Order of two Bloch levels at k = (1/2, 1/2, 0) in a body-centred tetragonal lattice with space group I4₁

A particle in the infinite continuum has H = −∇² + V, with

V = 0.6 C₁ − 0.2 C₂
C₁ = cos x cos z − cos y sin z
C₂ = cos(2x − y) cos z + cos(x + 2y) sin z

The coordinates are the phases bᵢ·r of the conventional cell's reciprocal basis, so ∇² = ∂x² + ∂y² + 0.75∂z², with energies in units of ħ²b₁²/2m. Reciprocal vectors G = (h, j, l) have integer entries with h + j + l even, and |G|² = h² + j² + 0.75l².

At Bloch vector k = (1/2, 1/2, 0), sector A is even under (x, y, z) → (−x, −y, z). Sector B is odd under (−x, −y, z). Bound their lowest levels, E_A and E_B, and Δ = E_B − E_A.

Bounds are rounded outwards (lower ones down, upper ones up). Percentages, and bounds on Δ for this V, come from the printed numbers.

Term by term V ≥ −(0.6×2 + 0.2×2) = −1.6, and subdividing the cell proves V ≥ v = −0.913.

Sector A has symmetrized waves of kinetic energy 0.5, 1.25, 1.25, …, of which 17 are needed.

function | kinetic energy t | mean square
f₁ = cos(x/2 + y/2) | 0.5 | 1/2
f₂ = cos(x/2 − y/2) cos z | 1.25 | 1/4
f₃ = cos(x/2 − y/2) sin z | 1.25 | 1/4
f₄ = cos(3x/2 − y/2) | 2.5 | 1/2
f₅ = cos(3x/2 + y/2) cos z | 3.25 | 1/4
f₆ = cos(x/2 + 3y/2) sin z | 3.25 | 1/4
f₇ = cos(x/2 + y/2) cos 2z | 3.5 | 1/4
f₈ = cos(x/2 + y/2) sin 2z | 3.5 | 1/4
f₉ = cos(3x/2 − 3y/2) cos z | 5.25 | 1/4
f₁₀ = cos(3x/2 − y/2) cos 2z | 5.5 | 1/4
f₁₁ = cos(x/2 − 3y/2) sin 2z | 5.5 | 1/4
f₁₂ = cos(5x/2 − y/2) cos z | 7.25 | 1/4
f₁₃ = cos(3x/2 + 3y/2) sin 2z | 7.5 | 1/4
f₁₄ = cos(5x/2 − 3y/2) | 8.5 | 1/2
f₁₅ = cos(3x/2 + 5y/2) sin z | 9.25 | 1/4
f₁₆ = cos(x/2 + 5y/2) sin 2z | 9.5 | 1/4
f₁₇ = cos(5x/2 − 3y/2) cos 2z | 11.5 | 1/4

C₁f₁ = (1/2) f₂ − (1/2) f₃ + (1/2) f₅ − (1/2) f₆
C₂f₁ = (1/2) f₆ + (1/2) f₉ + (1/2) f₁₂ + (1/2) f₁₅
Vf₁ = 0.3 f₂ − 0.3 f₃ + 0.3 f₅ − 0.4 f₆ − 0.1 f₉ − 0.1 f₁₂ − 0.1 f₁₅
C₁f₂ = (1/4) f₁ + (1/4) f₄ + (1/4) f₇ − (1/4) f₈ + (1/4) f₁₀ − (1/4) f₁₁
C₂f₂ = (1/4) f₄ + (1/4) f₁₀ + (1/4) f₁₃ + (1/4) f₁₄ + (1/4) f₁₆ + (1/4) f₁₇
Vf₂ = 0.15 f₁ + 0.1 f₄ + 0.15 f₇ − 0.15 f₈ + 0.1 f₁₀ − 0.15 f₁₁ − 0.05 f₁₃ − 0.05 f₁₄ − 0.05 f₁₆ − 0.05 f₁₇

So f₁ has energy θ = 0.5, and squared couplings (after normalization) w₂ = 0.3²/2 = 0.045, w₃ = 0.3²/2 = 0.045, w₅ = 0.3²/2 = 0.045, w₆ = 0.4²/2 = 0.08, w₉ = 0.1²/2 = 0.005, w₁₂ = 0.1²/2 = 0.005 and w₁₅ = 0.1²/2 = 0.005. Orthogonal to f₁ and f₂, H ≥ t + v ≥ 1.25 − 0.913 = 0.337. So E = 0.152 is a lower bound if the Schur complement of H − E on f₁ and f₂ is nonnegative. Each other function lowers that by at most the product of its couplings over t + v − E, which leaves 1/2 × [[a, b], [b, c]], with
a = 0.348 − 0.045/0.185 − 0.125/2.185 − 0.005/4.185 − 0.005/6.185 − 0.005/8.185 ≥ 0.0449
c = 0.549 − 0.01/1.435 − 0.0225/2.435 − 0.01625/4.435 − 0.00125/6.435 − 0.0025/7.435 − 0.00125/8.435 − 0.00125/10.435 ≥ 0.5283
b = 0.15
As a > 0 and ac ≥ b², E_A ≥ 0.152. From above, f₁ + u f₂ has energy (0.5 + 0.3 u + 0.625 u²)/(1 + 0.5 u²), and u = −0.37 gives E_A ≤ 0.445.

Sector B starts at t = 0.5, 1.25, 1.25, …, of which 18 are needed.

function | t | mean square
g₁ = sin(x/2 + y/2) | 0.5 | 1/2
g₂ = sin(x/2 − y/2) sin z | 1.25 | 1/4
g₃ = sin(x/2 − y/2) cos z | 1.25 | 1/4
g₄ = sin(x/2 − 3y/2) | 2.5 | 1/2
g₅ = sin(3x/2 + y/2) cos z | 3.25 | 1/4
g₆ = sin(x/2 + 3y/2) sin z | 3.25 | 1/4
g₇ = sin(x/2 + y/2) sin 2z | 3.5 | 1/4
g₈ = sin(x/2 + y/2) cos 2z | 3.5 | 1/4
g₉ = sin(3x/2 + 3y/2) | 4.5 | 1/2
g₁₀ = sin(3x/2 − 3y/2) cos z | 5.25 | 1/4
g₁₁ = sin(3x/2 − y/2) sin 2z | 5.5 | 1/4
g₁₂ = sin(x/2 − 3y/2) cos 2z | 5.5 | 1/4
g₁₃ = sin(x/2 + 5y/2) | 6.5 | 1/2
g₁₄ = sin(5x/2 − y/2) cos z | 7.25 | 1/4
g₁₅ = sin(3x/2 + 3y/2) cos 2z | 7.5 | 1/4
g₁₆ = sin(3x/2 + 5y/2) sin z | 9.25 | 1/4
g₁₇ = sin(x/2 + 5y/2) cos 2z | 9.5 | 1/4
g₁₈ = sin(5x/2 − 3y/2) sin 2z | 11.5 | 1/4

C₁g₁ = −(1/2) g₂ − (1/2) g₃ + (1/2) g₅ − (1/2) g₆
C₂g₁ = −(1/2) g₆ − (1/2) g₁₀ + (1/2) g₁₄ + (1/2) g₁₆
Vg₁ = −0.3 g₂ − 0.3 g₃ + 0.3 g₅ − 0.2 g₆ + 0.1 g₁₀ − 0.1 g₁₄ − 0.1 g₁₆
C₁g₂ = −(1/4) g₁ − (1/4) g₄ − (1/4) g₇ + (1/4) g₈ + (1/4) g₁₁ + (1/4) g₁₂
C₂g₂ = (1/4) g₉ − (1/4) g₁₁ − (1/4) g₁₃ − (1/4) g₁₅ + (1/4) g₁₇ + (1/4) g₁₈
Vg₂ = −0.15 g₁ − 0.15 g₄ − 0.15 g₇ + 0.15 g₈ − 0.05 g₉ + 0.2 g₁₁ + 0.15 g₁₂ + 0.05 g₁₃ + 0.05 g₁₅ − 0.05 g₁₇ − 0.05 g₁₈

Here θ = 0.5, and w₂ = 0.3²/2 = 0.045, w₃ = 0.3²/2 = 0.045, w₅ = 0.3²/2 = 0.045, w₆ = 0.2²/2 = 0.02, w₁₀ = 0.1²/2 = 0.005, w₁₄ = 0.1²/2 = 0.005 and w₁₆ = 0.1²/2 = 0.005. Keeping g₁ and g₂, with E = 0.163 below 1.25 − 0.913:
a = 0.337 − 0.045/0.174 − 0.065/2.174 − 0.005/4.174 − 0.005/6.174 − 0.005/8.174 ≥ 0.0458
c = 0.5435 − 0.0225/1.424 − 0.0225/2.424 − 0.0025/3.424 − 0.03125/4.424 − 0.0025/5.424 − 0.00125/6.424 − 0.00125/8.424 − 0.00125/10.424 ≥ 0.5096
b = −0.15
As a > 0 and ac ≥ b², E_B ≥ 0.163. From above, g₁ + u g₂ has energy (0.5 − 0.3 u + 0.625 u²)/(1 + 0.5 u²), and u = 0.37 gives E_B ≤ 0.445.

So far −0.282 ≤ Δ ≤ 0.293, which leaves the order open. Now let P project on a sector's n functions of least kinetic energy, listed above or not. Ritz's upper bound ignores the rest. Schur's lower bound keeps the couplings to them, but lowers V to −0.913 among them. Aronszajn's lowers W = V + 0.913 ≥ 0 to WP(PWP)⁻¹PW, and also bounds the second level, which Temple's inequality needs.

sector | n | Ritz (upper) | Schur | Aronszajn | Temple | (upper − best lower)/splitting | time
A | 1 | 0.50 | 0.08 | 0.15 | no bound | 2230% | 5 ms
A | 3 | 0.395 | 0.330 | 0.336 | 0.209 | 376% | 6 ms
A | 9 | 0.3548 | 0.3482 | 0.3485 | 0.3217 | 40% | 6 ms
A | 20 | 0.3511 | 0.3493 | 0.3493 | 0.3371 | 11% | 8 ms
A | 44 | 0.349580 | 0.349523 | 0.349524 | 0.348842 | 0.36% | 13 ms
A | 107 | 0.34952765 | 0.34952750 | 0.34952750 | 0.34952409 | 0.00096% | 41 ms
B | 1 | 0.50 | 0.09 | 0.16 | no bound | 2166% | 5 ms
B | 3 | 0.395 | 0.353 | 0.356 | 0.264 | 248% | 5 ms
B | 9 | 0.3712 | 0.3638 | 0.3642 | 0.3332 | 45% | 6 ms
B | 20 | 0.3668 | 0.3650 | 0.3650 | 0.3522 | 11% | 10 ms
B | 44 | 0.365275 | 0.365219 | 0.365220 | 0.364526 | 0.35% | 14 ms
B | 107 | 0.36522397 | 0.36522379 | 0.36522379 | 0.36521945 | 0.0011% | 40 ms

Hence 0.01569614 ≤ Δ ≤ 0.01569647, and A is lower. Among all the levels at this k (uncertified), E_A is band 1 and E_B is band 2.

First-order perturbation theory gives Δ = 0, missing the splitting. Second order gives 0.5 − 0.09/0.75 − 0.125/2.75 − 0.005/4.75 − 0.005/6.75 − 0.005/8.75 ≈ 0.33218 for A, which is provably too low, by about 111% of |Δ|. For B it gives 0.5 − 0.09/0.75 − 0.065/2.75 − 0.005/4.75 − 0.005/6.75 − 0.005/8.75 ≈ 0.35400, which is provably too low, by about 72% of |Δ|.

With λV in place of V, the two unrounded second-order sums predict Δ ≈ 0.021818 λ².

λ | predicted | certified Δ
−1 | 0.0218 | [0.0156, 0.0157]
0.25 | 0.00136 | [0.00133, 0.00134]
0.5 | 0.00545 | [0.00496, 0.00497]
1 | 0.0218 | [0.0156, 0.0157]
2 | 0.0873 | [0.0345, 0.0346]
4 | 0.349 | [0.0447, 0.0448]